Stability against breakup of α p p̄ K⁻ π⁻

Five point charges move in continuous three-dimensional space, with H = Σ pᵢ²/2mᵢ + Σᵢ<ⱼ qᵢqⱼ/rᵢⱼ and ħ = 1. Particles 1 to 5 are α, p, p̄, K⁻, π⁻, with charges +2, +1, −1, −1, −1 and masses 35.28, 8.88, 8.88, 4.672, 1.321 in muon masses, so that energies are in muonic hartree. Only Coulomb forces act, and nothing decays. E is the bottom of the spectrum, at zero total momentum. Labels such as 13 name groups of particles. Is there a bound state, and by how much?

All bounds are rounded outwards (lower ones down, upper ones up). Percentages come from the printed numbers and, except the first trial function's, are rounded down.

By the HVZ theorem the continuum starts at the lowest breakup into two fragments. A trial energy proves binding only against lower bounds on those. A fragment with no attraction counts as 0, and a pair with attraction −g/r and ν = 1/mᵢ + 1/mⱼ has −g²/(2ν). Triples are bounded below by a verified local energy (Barta) or by their pairs, and quadruples by a splitting into triples. Upper bounds come from Gaussians or from their own breakups. Rounded outwards:
13 (α p̄): g = 2, ν = 1/35.28 + 1/8.88, energy [−14.18870, −14.18869]
14 (α K⁻): g = 2, ν = 1/35.28 + 1/4.672, energy [−8.25131, −8.25130]
15 (α π⁻): g = 2, ν = 1/35.28 + 1/1.321, energy [−2.54665, −2.54664]
23 (p p̄): g = 1, ν = 1/8.88 + 1/8.88, energy −2.22
24 (p K⁻): g = 1, ν = 1/8.88 + 1/4.672, energy [−1.53068, −1.53067]
25 (p π⁻): g = 1, ν = 1/8.88 + 1/1.321, energy [−0.57497, −0.57496]
123 (α p p̄): [−14.20752, −14.18869], not shown to be below its pair 13
124 (α p K⁻): [−8.26120, −8.25130], not shown to be below its pair 14
125 (α p π⁻): [−2.55222, −2.54664], not shown to be below its pair 15
134 (α p̄ K⁻): [−16.95392, −16.91430], at least 19% below its pair 13
135 (α p̄ π⁻): [−14.87824, −14.84902], at least 4.6% below its pair 13
145 (α K⁻ π⁻): [−8.97032, −8.95151], at least 8.4% below its pair 14
234 (p p̄ K⁻): [−2.22364, −2.22000], not shown to be below its pair 23
235 (p p̄ π⁻): [−2.22308, −2.22000], not shown to be below its pair 23
245 (p K⁻ π⁻): [−1.53324, −1.53067], not shown to be below its pair 24
1234 (α p p̄ K⁻): [−17.12319, −16.91430]
1235 (α p p̄ π⁻): [−14.96870, −14.88020]
1245 (α p K⁻ π⁻): [−9.08945, −8.97403]
1345 (α p̄ K⁻ π⁻): [−17.10538, −16.91430]
2345 (p p̄ K⁻ π⁻): [−2.22823, −2.22000]

The breakups are:
fragments | their charges | energy
134 + 25 | 0, 0 | [−17.52889, −17.48926]
1345 + 2 | −1, +1 | [−17.10538, −16.91430]
1234 + 5 | +1, −1 | [−17.12319, −16.91430]
135 + 24 | 0, 0 | [−16.40892, −16.37969]
245 + 13 | −1, +1 | [−15.72194, −15.71936]
1235 + 4 | +1, −1 | [−14.96870, −14.88020]
123 + 45 | +2, −2 | [−14.20752, −14.18869]
145 + 23 | 0, 0 | [−11.19032, −11.17151]
235 + 14 | −1, +1 | [−10.47439, −10.47130]
1245 + 3 | +1, −1 | [−9.08945, −8.97403]
124 + 35 | +2, −2 | [−8.26120, −8.25130]
234 + 15 | −1, +1 | [−4.77029, −4.76664]
125 + 34 | +2, −2 | [−2.55222, −2.54664]
2345 + 1 | −2, +2 | [−2.22823, −2.22000]
345 + 12 | −3, +3 | 0
The lowest is 134 + 25.

A first trial function is exp(−Σ aᵢⱼrᵢⱼ²), with a₁₃ = 55, a₁₄ = 6.4, a₁₅ = 0.012, a₂₃ = 0.038, a₂₄ = 0.018, a₂₅ = 0.36 and the rest zero. Its kinetic energy is (3/2)Σaν ≈ (3/2)(55 × 0.1410 + 6.4 × 0.2424 + 0.012 × 0.7853 + 0.038 × 0.2252 + 0.018 × 0.3267 + 0.36 × 0.8696) ≈ 14.46. Each ⟨1/r⟩ is √(8/(πΩ)), where Ω is the pair's resistance in a network of conductances aᵢⱼ: Ω₁₂ = 14.81, Ω₁₃ = 0.01818, Ω₁₄ = 0.1559, Ω₁₅ = 16.56, Ω₂₃ = 14.80, Ω₂₄ = 14.88, Ω₂₅ = 2.704, Ω₃₄ = 0.1740, Ω₃₅ = 16.55, Ω₄₅ = 16.63. The potential energy is 2 × 0.4147 − 2 × 11.84 − 2 × 4.042 − 2 × 0.3921 − 0.4148 − 0.4137 − 0.9704 + 3.826 + 0.3923 + 0.3913 ≈ −28.91. The total, about −14.45, is 18% short of −17.52889.

Sums of such Gaussians, with every aᵢⱼ locally optimized as a random search adds terms, under a growing cap on their widths, give in ball arithmetic the upper bounds U. Margins are relative, and rounded down.
Gaussians | U | margin below −17.52889 | below −17.48926 (no proof) | seconds
1 | −14.456 | −17.6% | −17.4% | 0.2
4 | −17.025 | −2.88% | −2.66% | 0.8
12 | −17.392 | −0.781% | −0.557% | 2.7
35 | −17.48054 | −0.276% | −0.0499% | 5.6
100 | −17.48915 | −0.227% | −6.29×10⁻⁴% | 12
300 | −17.48953 | −0.225% | 0.00154% | 47

The best U is 2.7×10⁻⁴ below the fragments' own upper bound, but two upper bounds prove nothing. Binding stays unproved until 134 + 25 can be shown to lie above −17.48953. A separate splitting of H into triples gives E ≥ −18.388, so the binding energy is at most 0.899.

In the last trial state (⟨1/r⟩ is rounded so as to raise the energy, and ⟨r⟩ is uncertified):
pairs | qᵢqⱼ | ⟨1/r⟩ | ⟨r⟩ | ⟨r⟩ of the pair alone
12 | +2 | 0.018913 | 67.3 | –
13 | −2 | 13.555 | 0.113 | 0.106
14 | −2 | 5.6130 | 0.282 | 0.182
15 | −2 | 0.018909 | 67.3 | 0.589
23 | −1 | 0.018912 | 67.3 | 0.338
24 | −1 | 0.018912 | 67.3 | 0.490
25 | −1 | 1.1499 | 1.30 | 1.30
34 | +1 | 4.5086 | 0.311 | –
35 | +1 | 0.018910 | 67.3 | –
45 | +1 | 0.018910 | 67.3 | –